Barta's rule for hard-core bosons on a trigonal bipyramid

The bonds ⟨ij⟩ are 1–2, 1–3, 1–4, 1–5, 2–3, 2–4, 2–5, 3–4, 3–5. N bosons, at most one to a site, have H = Σ [V nᵢnⱼ + t(bᵢ†bⱼ + bⱼ†bᵢ)]. Does Barta's rule, that E₀ ≥ min Hψ/ψ for positive ψ, apply to the lowest level E₀ of the sector named? Enclose that level.
  (a) N = 3; t = 2; V = −1 on 1–2, 1–3, 2–3 and 1 elsewhere; even under the site swap (1 2)(4 5) and even under the site swap (1 2)
  (b) N = 3; t = 1 on 1–2, 1–3, 2–3 and 2 elsewhere; V = 2 on 1–2, 1–3, 2–3 and −1 elsewhere; even under the site swap (1 2)(4 5) and even under the site swap (1 2)
  (c) N = 3; t = 1; V = 1; even under the site swap (1 2)(4 5) and even under the site swap (1 2)
  (d) N = 3; t = 1 on 1–2, 1–3, 2–3 and 3 elsewhere; V = −1 on 1–2, 1–3, 2–3 and −2 elsewhere; even under the site swap (1 2)(4 5) and even under the site swap (1 2)

Bounds are rounded outwards (lower ones down, upper ones up). Percentages come from the rounded numbers as printed.

(a) The amplitudes (with their weights) are ψ₁ on 11100 (1), ψ₂ on 11010 (2), ψ₃ on 10110 (4), ψ₄ on 10011 (2), ψ₅ on 00111 (1). The weight w counts the configurations that share an amplitude, up to a sign. H is symmetric for the squared norm Σ wψ², and ⟨H⟩ = Σ wψ(Hψ)/Σ wψ². Now
  (Hψ)₁ = −3ψ₁ + 4ψ₂ + 8ψ₃
  (Hψ)₂ = 2ψ₁ + ψ₂ + 4ψ₃ + 4ψ₄
  (Hψ)₃ = 2ψ₁ + 2ψ₂ + 3ψ₃ + 2ψ₄ + 2ψ₅
  (Hψ)₄ = 4ψ₂ + 4ψ₃ + 4ψ₄ + 2ψ₅
  (Hψ)₅ = 8ψ₃ + 4ψ₄ + 2ψ₅
The rule needs every off-diagonal element of H to be negative or zero. Around ψ₂ → ψ₁ → ψ₃ → ψ₂ the elements are 2, 8, 2. An odd number are positive, and changing the signs of amplitudes keeps the elements' product. So they cannot all be made negative, and the rule does not apply.

For an upper bound, ψ = (12, −3, −3, 2, 2) has Hψ = (−72, 17, 17, −12, −12) and ⟨H⟩ = (−864 − 102 − 204 − 48 − 24)/(144 + 18 + 36 + 8 + 4) = −207/35 ≤ −5.9142. Yet (1, 2, 2, 3, 3) goes to (21, 24, 24, 34, 34), from which the rule would give the false E₀ ≥ 34/3.

Making every off-diagonal element negative can only lower E₀, as replacing ψ by |ψ| shows, and then the rule holds. That matrix maps (7, 4, 3, 3, 4) to (−61, −34, −27, −24, −28), so E₀ ≥ −9. Completing squares keeps the signs:
  ⟨ψ|H + 6|ψ⟩ = 2(2ψ₃ + ψ₄ + 2ψ₅)² + (1/3)(3ψ₁ + 4ψ₂ + 8ψ₃)² + (4/15)(−2ψ₂ + 5ψ₃ + 3ψ₄)² + (6/65)(8ψ₂ + 13ψ₄)² + (22/13)ψ₂² ≥ 0,
so E₀ ≥ −6.

Hence −6 ≤ E₀ ≤ −5.9142, a gap of 2.9% of the trial energy's depth below the best unsymmetrized configuration (at −3). Numerically (uncertified) E₀ ≈ −5.9160, so the lower bound has 98% of the slack.

(b) Now
  (Hψ)₁ = 6ψ₁ + 4ψ₂ + 8ψ₃
  (Hψ)₂ = 2ψ₁ + 2ψ₃ + 4ψ₄
  (Hψ)₃ = 2ψ₁ + ψ₂ + ψ₃ + 2ψ₄ + 2ψ₅
  (Hψ)₄ = 4ψ₂ + 4ψ₃ − ψ₄ + ψ₅
  (Hψ)₅ = 8ψ₃ + 2ψ₄ − 2ψ₅
Around ψ₂ → ψ₁ → ψ₃ → ψ₂ the elements are 2, 8, 1, so again the rule does not apply.

For an upper bound, ψ = (5, −5, −5, 7, 7) has Hψ = (−30, 28, 28, −40, −40) and ⟨H⟩ = (−150 − 280 − 560 − 560 − 280)/(25 + 50 + 100 + 98 + 49) = −915/161 ≤ −5.6832. Yet (1, 1, 1, 1, 1) goes to (18, 8, 8, 8, 8), from which the rule would give the false E₀ ≥ 8.

With its off-diagonal elements made negative, H maps (7, 8, 7, 10, 12) to (−46, −68, −59, −82, −100), so E₀ ≥ −17/2 = −8.5. Better,
  ⟨ψ|H + 6|ψ⟩ = (4ψ₃ + ψ₄ + 2ψ₅)² + (4/3)(3ψ₁ + ψ₂ + 2ψ₃)² + (4/15)(ψ₂ + 5ψ₃ + 3ψ₄)² + (3/55)(12ψ₂ + 11ψ₄)² + (28/11)ψ₂² ≥ 0,
so E₀ ≥ −6.

Hence −6 ≤ E₀ ≤ −5.6832, a gap of 8.6% of the trial energy's depth below the best unsymmetrized configuration (at −2). Numerically E₀ ≈ −5.6840, so the lower bound has over 99% of the slack.

(c) Now
  (Hψ)₁ = 3ψ₁ + 2ψ₂ + 4ψ₃
  (Hψ)₂ = ψ₁ + 3ψ₂ + 2ψ₃ + 2ψ₄
  (Hψ)₃ = ψ₁ + ψ₂ + 4ψ₃ + ψ₄ + ψ₅
  (Hψ)₄ = 2ψ₂ + 2ψ₃ + 3ψ₄ + ψ₅
  (Hψ)₅ = 4ψ₃ + 2ψ₄ + 2ψ₅
Around ψ₂ → ψ₁ → ψ₃ → ψ₂ the elements are 1, 4, 1, so again the rule does not apply.

For an upper bound, ψ = (0, 2, −1, −2, 4) has Hψ = (0, 0, 0, 0, 0) and ⟨H⟩ = 0/(8 + 4 + 8 + 16) = 0. Yet (1, 1, 1, 1, 1) goes to (9, 8, 8, 8, 8), from which the rule would give the false E₀ ≥ 8.

With its off-diagonal elements made negative, H maps (10, 9, 7, 9, 12) to (−16, −15, −12, −17, −22), so E₀ ≥ −17/9 ≥ −1.8889. Better,
  ⟨ψ|H|ψ⟩ = 2(2ψ₃ + ψ₄ + ψ₅)² + 4(ψ₂ + ψ₄)² + 2(ψ₁ + ψ₂ + 2ψ₃)² + ψ₁² ≥ 0,
so E₀ ≥ 0. The bounds meet, so E₀ = 0.

(d) Now
  (Hψ)₁ = −3ψ₁ + 6ψ₂ + 12ψ₃
  (Hψ)₂ = 3ψ₁ − 5ψ₂ + 2ψ₃ + 6ψ₄
  (Hψ)₃ = 3ψ₁ + ψ₂ − 4ψ₃ + 3ψ₄ + 3ψ₅
  (Hψ)₄ = 6ψ₂ + 6ψ₃ − 3ψ₄ + ψ₅
  (Hψ)₅ = 12ψ₃ + 2ψ₄ − 4ψ₅
Around ψ₂ → ψ₁ → ψ₃ → ψ₂ the elements are 3, 12, 1, so again the rule does not apply.

For an upper bound, ψ = (5, −3, −3, 3, 3) has Hψ = (−69, 42, 42, −42, −42) and ⟨H⟩ = (−345 − 252 − 504 − 252 − 126)/(25 + 18 + 36 + 18 + 9) = −1479/106 ≤ −13.9528. Yet (3, 2, 2, 2, 2) goes to (27, 15, 15, 20, 20), from which the rule would give the false E₀ ≥ 15/2.

With its off-diagonal elements made negative, H maps (10, 8, 7, 8, 8) to (−162, −132, −114, −122, −132), so E₀ ≥ −33/2 = −16.5. Better,
  ⟨ψ|H + 14|ψ⟩ = (2/5)(6ψ₃ + ψ₄ + 5ψ₅)² + (4/15)(5ψ₂ + 4ψ₃ + 9ψ₄)² + (1/11)(11ψ₁ + 6ψ₂ + 12ψ₃)² + (1/561)(−65ψ₂ + 68ψ₃)² + (9/17)ψ₂² ≥ 0,
so E₀ ≥ −14.

Hence −14 ≤ E₀ ≤ −13.9528, a gap of 0.53% of the trial energy's depth below the best unsymmetrized configuration (at −5). Numerically E₀ ≈ −13.9534, so the lower bound has 99% of the slack.